Four protons in the 0g9/2 shell with an attraction in J = 8 pairs alone: bounds on the lowest I = 4 level

Four protons occupy one j = 9/2 orbit, a finite basis of 10 states. In MeV,
H = −n₈,
where n_J counts the pairs of angular momentum J = 0, 2, …, 8. The lowest level thus has as many J = 8 pairs as its quantum numbers permit. Bound E, the lowest of the three levels with total spin I = 4.

Bounds are rounded outwards (lower ones down, upper ones up), and the certificate's collected terms down. Gaps and percentages come from the printed numbers.

⟨H⟩ depends only on the mean n_J ≥ 0, so minimizing it under any conditions that every state obeys bounds E from below. There are 4·3/2 = 6 pairs, so E ≥ 6·(−1) = −6. Written as a sum over pairs, I² fixes X = 6 n₂ + 20 n₄ + 42 n₆ + 72 n₈ at I(I + 1) + 4·2·j(j + 1) = 20 + 198 = 218. These sum rules give −3.03, at n₀ = 107/36 and n₈ = 109/36.

The square of the rank-k multipole operator (k = 2, …, 9) can't be negative. Recoupled into pairs, it is G_k = 4 + 2 Σ R_k(J) n_J ≥ 0, with R_k(J) = −10{9/2 9/2 J; 9/2 9/2 k} (a 6j symbol). With v particles unpaired (the seniority), the quasi-spin Casimir gives n₀ = (4 − v)(8 − v)/20. The levels divide into 1 with v = 2 and 2 with v = 4, so n₀ ≤ 3/5.

Of these 9 inequalities the minimum violates five. Each step imposes the violated one that raises the bound most. Only the closest runners-up are named, and bounds come from the unrounded minima.
1. G₃ = 4 − (858 n₀ + 299 n₂ − 347 n₄ − 160 n₆ + 420 n₈)/429 is −4.91 there. Imposing G₃ ≥ 0 gives E ≥ −2.63, at n₂ ≈ 2.76, n₄ = 19/31 and n₈ ≈ 2.63. In its place, G₉ (which was −1.9) would give −2.81, n₀ ≤ 3/5 would give −2.82 and G₅ (which was −3.4) would give −2.92.
Now all 9 hold. For a certificate, subtract the conditions with rounded multipliers, collect terms, and give all 6 pairs the lowest coefficient:
H ≥ H − 0.1355 G₃ + 0.01457 (X − 218)
≥ −3.719 + 0.271 n₀ + 0.181 n₂ + 0.181 n₄ + 0.561 n₆ + 0.181 n₈
≥ −3.719 + 6·0.181 ≥ −2.64. The unrounded certificate, which isn't printed, proves the stronger −2.63.
Leaving out one group at a time, the linear program falls to −2.82 without the odd-rank G_k, and can spare seniority or the even-rank G_k.

Trial states in this sector bound E from above. The one of seniority 2, with n_J ≈ 0.60, 0.68, 1.04, 2.40, 1.28, gives E ≤ −1.28. The best I = 4 vector in 13 determinants (20 ms), with n_J ≈ 0, 2.06, 1.00, 0.87, 2.07, gives E ≤ −2.07. (A state of greatest G₂ does as well, to two decimals.) The best vector's excess of 0.57 MeV over −2.64 comes from the certificate's terms (multiplier times value in the unrounded state), led by 0.38·0.867 for n₆ (58%) and 0.1355·1.67 for G₃ (40%). The other 2% is rounding.

For O of the form a†a†a† (T1) or a†a†a (T2), the three-body terms of O†O + OO† ≥ 0 cancel, which leaves 22 matrix conditions on the n_J, of size ≤ 5. Step 1 violates nine, above all T2 at rank 3/2. That one implies −70 n₀ + 3 n₂ + 122 n₄ + 205 n₆ − 99 n₈ ≥ 0, where step 1 has −177, and this cut alone gives −2.37. With all 22, a minimum (uncertified) has n_J ≈ 0.30, 1.76, 1.19, 0.49, 2.26.
conditions | E ≥ | gap | time
sum rules | −3.03 | 96% | <1 ms
linear program | −2.63 | 56% | <1 ms
+ T1 | −2.40 | 33% | 10 ms
+ T2 | −2.27 | 20% | 30 ms
Gaps to the upper bound are shares of the 1 MeV spread of the pair energies. So −2.27 ≤ E ≤ −2.07 MeV, with the lower bound from the T2 row, whose own certificate isn't printed.

Nearby spins have these numbers of levels, two lower bounds and upper bound.
I | levels | linear program | + T1, T2 | E ≤
0 | 2 | −2.34 | −2.03 | −2.02
2 | 2 | −2.43 | −2.10 | −1.99
3 | 1 | −2.52 | −2.10 | −0.71
4 | 3 | −2.63 | −2.27 | −2.07
5 | 1 | −2.78 | −2.39 | −1.56
6 | 3 | −2.95 | −2.53 | −2.34
7 | 1 | −3.16 | −2.69 | −2.30
8 | 2 | −3.39 | −2.88 | −2.74
A further trial vector, of unrestricted spin, puts the ground state at or below −3.78. Run on all 11 possible spins, listed or not, the linear program leaves I = 10 or 12 for it, the least bound among the rest being −3.65 at I = 9. Adding T1 and T2 proves that I = 12, the least bound among the rest being −3.65 at I = 9, where only the linear program was run.